Foreseeing from small pieces where a 2-RDM bound needs help: 6 electrons in 6 orbitals of cyclopropanone with its C2–C4 bond stretched to 2.30 Å

Cyclopropanone (C₃H₄O, SMILES O=C1CC1, with its heavy atoms numbered from the left), with its C2–C4 bond stretched from 1.46 to 2.30 Å. Bond lengths in Å: O–C2 1.17; C2–C3 1.53; C3–C4 1.43; C4–H7, C4–H8 1.08. We keep 6 electrons in 6 localized RHF/6-31G* orbitals, and freeze the other 24. Filled in the mean field: 1 = σ(C4–H7), 2 = σ(C4–H8), 3 = σ(C2–C3–C4). Empty: 4 = σ*(O–C2–C4), 5 = σ*(C4–H7), 6 = σ*(C4–H8).

H = Σ h_pq E_pq + ½ Σ (pq|rs)(E_pq E_rs − δ_qr E_ps), where E_pq = a_p†a_q + b_p†b_q, and a and b annihilate up and down electrons. Our bounds are for this finite model, defined by these rounded integrals, with h_pq = h_qp, (pq|rs) = (qp|rs) = (rs|pq) and all others zero. Repulsion integrals under 10 were replaced by their mean field. All energies are in millihartree.
h11 = −2898, h22 = −2898, h33 = −2376, h44 = −1334, h55 = −2006, h66 = −2006, h12 = −143, h13 = 57, h15 = −321, h16 = −31, h23 = 57, h25 = −31, h26 = −321, h34 = −328, h35 = −2, h36 = −2, h45 = 8, h46 = 8, h56 = −6
(11|11) = 699, (11|22) = 398, (11|33) = 384, (11|44) = 256, (11|55) = 645, (11|66) = 411, (22|22) = 699, (22|33) = 384, (22|44) = 256, (22|55) = 411, (22|66) = 645, (33|33) = 464, (33|44) = 330, (33|55) = 387, (33|66) = 387, (44|44) = 504, (44|55) = 254, (44|66) = 254, (55|55) = 647, (55|66) = 423, (66|66) = 647
(12|12) = 14, (13|13) = 21, (15|15) = 155, (16|16) = 20, (23|23) = 21, (25|25) = 20, (26|26) = 155, (34|34) = 70, (35|35) = 17, (36|36) = 17, (56|56) = 22
(11|12) = 16, (11|25) = 31, (11|26) = 94, (11|34) = 74, (11|35) = −18, (11|36) = 19, (22|12) = 16, (22|15) = 94, (22|16) = 31, (22|34) = 74, (22|35) = 19, (22|36) = −18, (33|13) = −13, (33|15) = 80, (33|16) = −10, (33|23) = −13, (33|25) = −10, (33|26) = 80, (33|34) = 54, (33|56) = −24, (44|15) = 36, (44|26) = 36, (44|34) = −80, (55|12) = 11, (55|25) = 23, (55|26) = 101, (55|34) = 74, (55|35) = −13, (55|36) = 13, (66|12) = 11, (66|15) = 101, (66|16) = 23, (66|34) = 74, (66|35) = 13, (66|36) = −13
(12|15) = 11, (12|16) = 14, (12|25) = 14, (12|26) = 11, (12|56) = 13, (13|14) = 11, (13|35) = 15, (15|26) = 40, (15|34) = 26, (16|25) = 12, (16|56) = 17, (23|24) = 11, (23|36) = 15, (25|56) = 17, (26|34) = 26

We want to raise a lower bound on the energy E of the lowest singlet. In a large molecule, trying every condition would be too slow. Can small pieces of it, as in the method of increments, tell us which to add? The variational 2-RDM (two-electron reduced density matrix) lower bound, or bootstrap, is a semidefinite program. Its unknowns are the one- and two-body moments (expectation values), and it minimizes ⟨H⟩ under conditions that the true state meets. The moments that it finds, the minimizer, need not be those of any state. They can be taken real, and averaged over spin rotations. We start with the sum rules ⟨N⟩ = 6, ⟨E_pq N⟩ = 6⟨E_pq⟩ and ⟨S²⟩ = 0, and with ⟨O†O⟩ ≥ 0 for every O that removes two electrons (the P condition), adds two (Q) or moves one (G). At each step we try several further conditions, and keep the cheapest that gains at least nine tenths as much as the best.

For orbital 1, say, α1 = a1†a1, β1 = b1†b1, α1′ = 1 − α1, n1 = E11, m1 = 2 − n1, S1 is its spin, and z1 and s1 project on zero and single occupation. A configuration lists the number of electrons in each orbital. The upper bound comes from a trial state, here the lowest singlet eigenvector, at −9966.295. Its main configurations, with their weights rounded down, are 222000 97.8%, 022020 0.70%, 202002 0.70%, 220200 0.38%, 112011 0.09%, 221100 0.08%. Numbers are computed in floating point unless they are called proved. Proved bounds are rounded outwards. Unproved energies and gains can be off by 1 in their last digit, as we round them so that they add up. Working uses the printed numbers, an expectation value given without working uses the unrounded moments, and a 0 may be a small number rounded.

We group each empty orbital with the filled one with which it has the largest exchange integral (pq|pq), which gives {1,5}, {2,6} and {3,4}. A piece is a few of these groups, with the other orbitals frozen at their mean-field occupations. P, Q and G are exact for two electrons or two holes, so the error starts with pairs of groups. We compare them with the lowest singlet of each such piece that has two to four empty orbitals.
piece | filled orbitals | largest integral that excites both | gap
{1,2,5,6} | σ(C4–H7) and σ(C4–H8) | (15|26) = 40 | 0.966
{1,3,4,5} | σ(C4–H7) and σ(C2–C3–C4) | (15|34) = 26 | 0.297
{2,3,4,6} | σ(C4–H8) and σ(C2–C3–C4) | (26|34) = 26 | 0.297
If these errors simply added, the whole bound's would be 1.560.

Step 1. P, Q and G give −9968.356, which leaves a gap of 2.061. We show a few of the moments, rounded, in units of 10⁻⁴. We mostly pick ones that differ a lot from the trial state's, or that a test below depends on.
moment | meaning | trial state | minimizer
z3 | σ(C2–C3–C4) empty | 41 | 52
m1m3 | holes in σ(C4–H7) times holes in σ(C2–C3–C4) | 11 | 102
m2m3 | holes in σ(C4–H8) times holes in σ(C2–C3–C4) | 11 | 102
S1·S3 | spin correlation of σ(C4–H7) and σ(C2–C3–C4) | 0 | 4
S3·S4 | spin correlation of σ(C2–C3–C4) and σ*(O–C2–C4) | −19 | −18
E51² | a pair from σ(C4–H7) to σ*(C4–H7) | −1680 | −1748
E62² | a pair from σ(C4–H8) to σ*(C4–H8) | −1680 | −1748
Against the trial state, the minimizer changes the terms of H that move no electrons by +2.73. Among the others, it saves most on moving a pair from σ(C4–H7) to σ*(C4–H7) (−1.06), then a pair from σ(C4–H8) to σ*(C4–H8) (−1.06), then a pair from σ(C2–C3–C4) to σ*(O–C2–C4) (−0.70).
With K = n4 + n5 + n6 electrons excited, ⟨K(K − 1)⟩/⟨K⟩ would be 1 for double excitations alone. It is 1.01 in the trial state and 1.95 in the minimizer, whose excitations come in larger bunches.

To find the numbered tests, we scan thousands of simple inequalities at the minimizer, and pick a few that it breaks, favouring short ones with a large estimated gain.

(1) X = β3′ + α4 − α3′ takes integer values, so X(X − 1) ≥ 0.
⟨½X(X − 1)⟩ = ⟨α3′ − α3′β3′ − α3′α4 + β3′α4⟩ = 62 − 52 − 62 + 50 = −2, which is impossible. The trial state gives 0.2.

(2) W = 3 S3·S4 − S1·S3 vanishes unless σ(C2–C3–C4) has an unpaired electron. If only orbital 4 has one too, W ≥ −9/4, and if only 1 has, W ≥ −¼. If both have, W is ½ in the quartet and −½ ± ½√13 in the doublets. So, rounding down, W ≥ −(19/8) s3.
⟨(19/8) s3 + 3 S3·S4 − S1·S3⟩ = (19/8)(20) + 3(−18) − 4 = −10.5, which is impossible. The trial state gives 4.5.

Erdahl's T1 condition is ⟨O†O + OO†⟩ ≥ 0 for any sum O of products of three annihilators. The three-body terms cancel. T2 is like T1, but for products of a creator followed by two annihilators. Braces limit O to some orbitals. Doublet or quartet limits O to that spin. We can ask that a few orbitals have a positive reduced density matrix, with only the electron numbers and spins that the other orbitals can complete. Its higher moments are new unknowns, shared with any other condition on those orbitals.
A condition's cost is its number of Lagrange multipliers: one for an equation or inequality, and r(r + 1)/2 for each spin block with r rows, which makes 2034 for P, Q and G. Its gain is the rise in the bound when we add it and solve again. Its gain in its piece is defined in the same way, for the piece made of its own orbitals, with the conditions kept so far that lie there.
condition | cost | gain in its piece | gain
T1 on {1,2,5,6} | 220 | 0.939 | 0.846
quartet T2 on {1,2,5,6} | 300 | 0.939 | 0.901
quartet T2 on {1,3,4,5} | 300 | 0.277 | 0.421
quartet T2 on {2,3,4,6} | 300 | 0.277 | 0.421
density matrix of {1,3,4,5} | 860 | 0.297 | 0.640
density matrix of {2,3,4,6} | 860 | 0.297 | 0.640
We keep T1 on {1,2,5,6}, and the gap falls to 1.215.

Step 2.
moment | meaning | trial state | minimizer
z3 | σ(C2–C3–C4) empty | 41 | 53
m3n5 | holes in σ(C2–C3–C4) times electrons in σ*(C4–H7) | 13 | 101
n4n5 | electrons in σ*(O–C2–C4) times electrons in σ*(C4–H7) | 10 | 97
n4n6 | electrons in σ*(O–C2–C4) times electrons in σ*(C4–H8) | 10 | 97
E43² | a pair from σ(C2–C3–C4) to σ*(O–C2–C4) | −1242 | −1360
⟨K(K − 1)⟩/⟨K⟩ is 1.87, against 1.01 in the trial state.

The negative eigenvalues of the whole T1 matrix, over spin orbitals, add up to −558 in those units, with most weight on products of the orbitals 135 (9%), 236 (9%), 356 (8%) and 145 (7%). Those of T2 add up to −2722, led by 5†14 (3%), 6†24 (3%), 4†34 (3%) and 3†15 (2%).

(3) This tests the amplitude for moving an electron from σ(C2–C3–C4) to σ*(C4–H8) with the T1 operators u = a1b3a5, v = a1a5b6 and w = a1b3a6, writing (u,v) for ⟨u†v + vu†⟩.
(u,u) = ⟨α1β3α5 + α1′β3′α5′⟩ = ⟨α5 + α1′β3′ − α1′α5 − β3′α5⟩ = 85 + 23 − 82 − 25 = 1
(v,v) = ⟨α1α5β6 + α1′α5′β6′⟩ = ⟨α1′ − α1′α5 − α1′β6 + α5β6⟩ = 85 − 82 − 12 + 12 = 3
(w,w) = ⟨α1β3α6 + α1′β3′α6′⟩ = ⟨α6 + α1′β3′ − α1′α6 − β3′α6⟩ = 85 + 23 − 10 − 25 = 73
(u,v) = ⟨b6†b3α1′ − b6†b3α5⟩ = 10 − 4 = 6
(u,w) = ⟨a6†a5 − a6†a5α1′ − a6†a5β3′⟩ = −1 − (−1) − (−17) = 17
(v,w) = ⟨−a5†b6†b3a6⟩ = 0
For O = 5u − 3v − w, (O,O) = 25(1) + 9(3) + 73 − 30(6) − 10(17) + 6(0) = −225, which is impossible. The trial state gives 137.

(4) W = 3 S3·S4 − S2·S3 vanishes unless σ(C2–C3–C4) has an unpaired electron. If only orbital 4 has one too, W ≥ −9/4, and if only 2 has, W ≥ −¼. If both have, W is ½ in the quartet and −½ ± ½√13 in the doublets. So, rounding down, W ≥ −(19/8) s3.
⟨(19/8) s3 + 3 S3·S4 − S2·S3⟩ = (19/8)(21) + 3(−18) − 3 ≈ −7.1, which is impossible. The trial state gives 4.5.

T2′ extends T2 by letting each of its two squares add its own single annihilators, on any of the same orbitals, to O.
condition | cost | gain in its piece | gain
T1 on {2,3,4,6} | 220 | 0.277 | 0.251
quartet T2 on {1,2,5,6} | 300 | 0.000 | 0.073
quartet T2 on {1,3,4,5} | 300 | 0.277 | 0.288
density matrix of {1,3,4,5} | 860 | 0.297 | 0.554
density matrix of {2,3,4,6} | 860 | 0.297 | 0.554
T2′ on {1,2,5,6} | 2928 | 0.026 | 0.099
The last addition has cut the gain of quartet T2 on {1,2,5,6} from 0.901 to 0.073. We keep the density matrix of {1,3,4,5}, and the gap falls to 0.661.

Step 3. The unit is now 10⁻⁵.
moment | meaning | trial state | minimizer
m1n6 | holes in σ(C4–H7) times electrons in σ*(C4–H8) | 151 | 292
m2m3 | holes in σ(C4–H8) times holes in σ(C2–C3–C4) | 106 | 1000
m2n4 | holes in σ(C4–H8) times electrons in σ*(O–C2–C4) | 107 | 994
E43² | a pair from σ(C2–C3–C4) to σ*(O–C2–C4) | −12417 | −12907
E63m1 | an electron from σ(C2–C3–C4) to σ*(C4–H8), times holes in σ(C4–H7) | 14 | 229
⟨K(K − 1)⟩/⟨K⟩ is 1.49, against 1.01 in the trial state.

(5) This tests the amplitude for moving an electron from σ(C2–C3–C4) to σ*(C4–H8) with the T1 operators u = a1b3a5, v = a1a5b6 and w = a1b5a6.
(u,u) = ⟨α1β3α5 + α1′β3′α5′⟩ = ⟨α5 + α1′β3′ − α1′α5 − β3′α5⟩ = 837 + 44 − 812 − 54 = 15
(v,v) = ⟨α1α5β6 + α1′α5′β6′⟩ = ⟨α1′ − α1′α5 − α1′β6 + α5β6⟩ = 832 − 812 − 84 + 88 = 24
(w,w) = ⟨α1β5α6 + α1′β5′α6′⟩ = ⟨α1′ − α1′β5 − α1′α6 + β5α6⟩ = 832 − 741 − 62 + 88 = 117
(u,v) = ⟨b6†b3α1′ − b6†b3α5⟩ = 64 − 15 = 49
(u,w) = ⟨a6†b5†b3a5⟩ = −6
(v,w) = ⟨−a5†b6†b5a6⟩ = −36
For O = 3u − 3v − w, (O,O) = 9(15) + 9(24) + 117 − 18(49) − 6(−6) + 6(−36) = −594, which is impossible. The trial state gives 224.

condition | cost | gain in its piece | gain
T1 on {1,3,4,5} | 220 | 0.000 | 0.000
quartet T2 on {1,2,5,6} | 300 | 0.000 | 0.058
density matrix of {2,3,4,6} | 860 | 0.297 | 0.261
T2′ on {1,2,5,6} | 2928 | 0.026 | 0.095
T2′ on {2,3,4,6} | 2928 | 0.297 | 0.174
We keep the density matrix of {2,3,4,6}, and the gap falls to 0.400.

Step 4. The unit is now 10⁻⁴.
moment | meaning | trial state | minimizer
m1m2 | holes in σ(C4–H7) times holes in σ(C4–H8) | 13 | 27
m1n6 | holes in σ(C4–H7) times electrons in σ*(C4–H8) | 15 | 29
n5n6 | electrons in σ*(C4–H7) times electrons in σ*(C4–H8) | 12 | 28
E51² | a pair from σ(C4–H7) to σ*(C4–H7) | −1680 | −1690
E62² | a pair from σ(C4–H8) to σ*(C4–H8) | −1680 | −1690
Against the trial state, the minimizer changes the terms of H that move no electrons by +0.98. Among the others, it saves most on moving a pair from σ(C4–H7) to σ*(C4–H7) (−0.17), then a pair from σ(C4–H8) to σ*(C4–H8) (−0.17), then a pair from σ(C2–C3–C4) to σ*(O–C2–C4) (−0.16).

The negative eigenvalues of T1 add up to −46, led by 135 (14%), 236 (14%), 145 (12%) and 246 (12%). Those of T2 add up to −199, led by 1†26 (6%), 2†15 (6%), 5†26 (5%) and 6†15 (5%).

condition | cost | gain in its piece | gain
quartet T2 on {1,3,4,5} | 300 | 0.000 | 0.000
density matrix of {1,2,5,6} | 860 | 0.027 | 0.205
T2′ on {2,3,4,6} | 2928 | 0.000 | 0.000
We keep the density matrix of {1,2,5,6}, and the gap falls to 0.195.

At four of the four steps, a condition with the largest gain in its piece also gained most in the whole. But at two of those steps it shared that largest gain with one that did worse in the whole. These four additions cost 2800. Leaving out each addition in turn would lose 0.000, 0.264, 0.264 and 0.205. So T1 on {1,2,5,6} could now be dropped. For comparison, P, Q and G would leave 0.289 with all of T1 at a cost of 2695, or 0.023 with all of T2′ at a cost of 30201.

For the conditions that we kept, the Lagrange multipliers write H as a constant plus terms with nonnegative expectation values (a sum-of-squares certificate, too long to print). Rounding them and the trial state, checking in exact arithmetic and rounding the result outwards proves −9966.491 ≤ E ≤ −9966.295.
Evaluating the certificate in the trial state shows where the remaining gap is, rounded so as to add up: 0.006 in P, 0.018 in Q, 0.109 in G, 0.017 in the density matrix of {1,3,4,5}, 0.017 in the density matrix of {2,3,4,6} and 0.028 in the density matrix of {1,2,5,6}. The other condition has under 0.001.